LiB⁷⁺ at a bond length of 1: from a local energy fitted at a few configurations to a proof

An electron moves around two fixed nuclei on the z axis: A, of charge 5, at z = −0.5, and B, of charge 3, at z = 0.5. The boron nucleus is A, not B. The electron's distances are a from A and b from B. E is the ground-state energy. In atomic units, without the constant Coulomb energy between A and B,
  H = −∇²/2 + V, with V = −5/a − 3/b.
A large variational calculation gives E ≈ −15.5477 (computed), and the continuum starts at 0. The task is to prove a lower bound without a basis set.

The configurations are |a − b| ≤ 1 ≤ a + b. Let c = (a² + b² − 1)/(2ab), the cosine of the angle between the directions to A and B. The lowest state is unique and has no nodes, so it is a function of a and b. With Δ = ∇²,
  |∇a|² = 1, |∇b|² = 1, ∇a·∇b = c, Δa = 2/a, Δb = 2/b.

The local energy of φ = exp(−S) is
  W = Hφ/φ = V + ΔS/2 − |∇S|²/2.
For any state ψ of this form, integration by parts gives ⟨ψ|H − W|ψ⟩ = ∫|∇ψ − ψ∇φ/φ|²/2 ≥ 0, so E ≥ inf W (Barta's inequality). Here S must be finite inside the region. It may have cusps, but no kink across a surface, which would add a delta function to W. It is easy to choose the coefficients that maximize the lowest W on a sample of configurations, but that proves nothing, since the optimum tends to push W down wherever it is not sampled. So minimize W numerically to find a counterexample, a simple configuration where W is lower, add it to the sample, and optimize again. The coefficients are rounded one at a time, optimizing the rest again. Rounding can lower W a little. The final bound is a round number just below inf W, and its gap to E comes from the printed numbers. Where W can diverge, the constraint is that its leading coefficient is not negative. Limits are for ε → 0⁺.

Take S = αa + βb + γ ln(1.5 − a + b) + δ(a − b)³, for which
  W = (α − 5)/a + 3δ(a − b)²/a + (β − 3)/b − 3δ(a − b)²/b + 6δ(a − b) − 6δc(a − b) − γ/(a(1.5 − a + b)) + γ/(b(1.5 − a + b)) − γ/(1.5 − a + b)² + γc/(1.5 − a + b)² − (α + 3δ(a − b)² − γ/(1.5 − a + b))²/2 − (β − 3δ(a − b)² + γ/(1.5 − a + b))²/2 − c(α + 3δ(a − b)² − γ/(1.5 − a + b))(β − 3δ(a − b)² + γ/(1.5 − a + b)).
The last two terms of S were picked by scanning about 35 simple ones, with constants sized from the variational wave function. That scan already optimized S over all configurations, and proved E ≥ −15.729 with
  S = 6.344a − 1.16b + 2.91 ln(1.5 − a + b) − 0.05(a − b)³.
Here the coefficients are found again from a sample, and the known optimum's gap to E sets how finely to round, and when to stop.

Begin with a sample of typical configurations, drawn at random from the variational wave function and moved to the nearest points of a coarse grid:
  a = 0.4, b = 0.8 (on the side of A): W ≈ −16.25 + 2.5α + 1.25β − 1.0215γ − 2.55δ − (0.70711α − 0.22097β − 0.48846γ + 0.44548δ)² − (0.67169β + 0.35352γ − 0.32241δ)²
  a = 0.22, b = 1.18 (on the side of A): W ≈ −25.27 + 4.545α + 0.8475β − 1.528γ + 9.354δ − (0.7071α + 0.6003β − 0.0434γ + 0.2952δ)² − (0.3736β + 0.1519γ − 1.033δ)²
  a = 0.09, b = 0.99 (on the side of A): W ≈ −58.586 + 11.111α + 1.0101β − 4.3939γ + 18.788δ − (0.70711α − 0.046823β − 0.31414γ + 1.832δ)² − (0.70555β + 0.29398γ − 1.7145δ)²
  a = 0.14, b = 0.94 (on the side of A): W ≈ −38.9058 + 7.14286α + 1.06383β − 2.90162γ + 5.10638δ − (0.707107α − 0.260061β − 0.420508γ + 1.85696δ)² − (0.657547β + 0.28589γ − 1.26249δ)²
  a = 0.5, b = 0.9 (on the side of A): W ≈ −13.333 + 2α + 1.1111β − 0.72638γ − 1.8133δ − (0.70711α + 0.04714β − 0.34735γ + 0.31678δ)² − (0.70553β + 0.37133γ − 0.33866δ)²

Round 1. The best coefficients for the sample are about δ = 0.67, γ = −15.6, β = 8.214 and α = −2.97, and the lowest W in it is then −15.435. That is above the computed E, so W must be lower somewhere else.
A counterexample is a = 1 + ε, b = ε (at B), where
  εW → β + 2γ − 3δ − 3.
With these coefficients that is −28, so W → −∞. Add it to the sample.

Round 2. The best coefficients for the sample are about δ = −0.016, γ = 1.8, β = −0.628 and α = 5.785, and the lowest W in it is then −15.594.
A counterexample is a = 0.99, b = 0.01 (between A and B, on the side of B), where
  W ≈ −305.1 + 1.01α + 100β + 183γ − 273.4δ − (0.7071α − 0.7071β − 2.72γ + 4.075δ)².
With these coefficients that is −28.5. Add it to the sample.

Round 3. The best coefficients for the sample are about δ = −0.019, γ = 1.9, β = −0.676 and α = 5.834, and the lowest W in it is then −15.597.
A counterexample is a = 0.95, b = 0.05 (between A and B, on the side of B), where
  W ≈ −65.26 + 1.053α + 20β + 26.02γ − 35.24δ − (0.7071α − 0.7071β − 2.357γ + 3.437δ)².
With these coefficients that is −22.53. Add it to the sample.

Round 4. The best coefficients for the sample are about δ = −0.034, γ = 2.32, β = −0.884 and α = 6.042, and the lowest W in it is then −15.607.
A counterexample is a = 0.9, b = 0.1 (between A and B, on the side of B), where
  W ≈ −35.556 + 1.1111α + 10β + 8.6168γ − 7.4667δ − (0.70711α − 0.70711β − 2.0203γ + 2.7153δ)².
With these coefficients that is −17.45. Add it to the sample.

Round 5. The best coefficients for the sample are about δ = −0.051, γ = 2.8, β = −1.12 and α = 6.28, and the lowest W in it is then −15.622.
A counterexample is a = 0.05, b = 1.05 (on the axis, on the side of A), where
  W = −α²/2 − αβ − β²/2 + 20α + 20β/21 − 160γ/21 + 400δ/7 − 720/7.
With these coefficients that is −15.884. Add it to the sample.

Round 6. The best coefficients for the sample are about δ = −0.044, γ = 2.8, β = −1.105 and α = 6.28, and the lowest W in it is then −15.624.
A counterexample is a = 0.97, b = 0.2 (on the side of B), where
  W ≈ −20.1546 + 1.03093α + 5β + 3.46819γ − 2.21236δ − (0.707107α − 0.0348086β − 1.01632γ + 1.31964δ)² − (0.70625β + 0.967465γ − 1.25621δ)².
With these coefficients that is −15.814. Add it to the sample.

Round 7. The best coefficients for the sample are about δ = −0.052, γ = 3, β = −1.206 and α = 6.38, and the lowest W in it is then −15.630.
A counterexample is a = 0.1, b = 1.1 (on the axis, on the side of A), where
  W = −α²/2 − αβ − β²/2 + 10α + 10β/11 − 40γ/11 + 300δ/11 − 580/11.
With these coefficients that is −15.736. Add it to the sample.

Round 8. The best coefficients for the sample are about δ = −0.045, γ = 3, β = −1.19 and α = 6.38, and the lowest W in it is then −15.635.
A counterexample is a = 0.3, b = 1 (on the side of A), where
  W ≈ −19.6667 + 3.33333α + β − 1.23623γ − 0.14δ − (0.707107α + 0.106066β − 0.2732γ + 0.88353δ)² − (0.699107β + 0.317776γ − 1.02769δ)².
With these coefficients that is −15.751. Add it to the sample.

Round 9. The best coefficients for the sample are about δ = −0.056, γ = 3.02, β = −1.25 and α = 6.39, and the lowest W in it is then −15.694.
A counterexample is a = 0.26, b = 0.86 (on the side of A), where
  W ≈ −22.7191 + 3.84615α + 1.16279β − 1.60231γ − 2.25403δ − (0.707107α − 0.304853β − 0.481886γ + 1.09292δ)² − (0.638016β + 0.303817γ − 0.689058δ)².
With these coefficients that is −15.778. Add it to the sample.

Round 10. The best coefficients for the sample are about δ = −0.04, γ = 2.86, β = −1.125 and α = 6.285, and the lowest W in it is then −15.706.
A counterexample is a = 0.22, b = 0.96 (on the side of A), where
  W ≈ −25.8523 + 4.54545α + 1.04167β − 1.77764γ + 1.00068δ − (0.707107α − 0.0502207β − 0.338093γ + 1.24414δ)² − (0.705321β + 0.314876γ − 1.1587δ)².
With these coefficients that is −15.742. Add it to the sample.

Round 11. The best coefficients for the sample are about δ = −0.052, γ = 2.93, β = −1.18 and α = 6.355, and the lowest W in it is then −15.713.
A counterexample is a = 0.3, b = 0.9 (on the side of A), where
  W ≈ −20 + 3.33333α + 1.11111β − 1.32695γ − 1.86667δ − (0.707107α − 0.130946β − 0.399073γ + 0.905097δ)² − (0.694876β + 0.330894γ − 0.750467δ)².
With these coefficients that is −15.732. Add it to the sample.

Round 12. The best coefficients for the sample are about δ = −0.046, γ = 2.9, β = −1.145 and α = 6.33, and the lowest W in it is then −15.720.
No configuration is much lower now. With S = 6.33a − 1.145b + 2.9 ln(1.5 − a + b) − 0.046(a − b)³, the inequality W ≥ −15.734, with its denominators cleared, was verified rigorously for all configurations by Bernstein subdivision. That proves E ≥ −15.734, which leaves a gap of 0.19 to the computed E. This bound is worse than the −15.729 that the scan had already proved. Without rounding, the lowest W in the sample could reach −15.716 (computed). So no coefficients can give more than about that, and the rest of the gap needs more terms.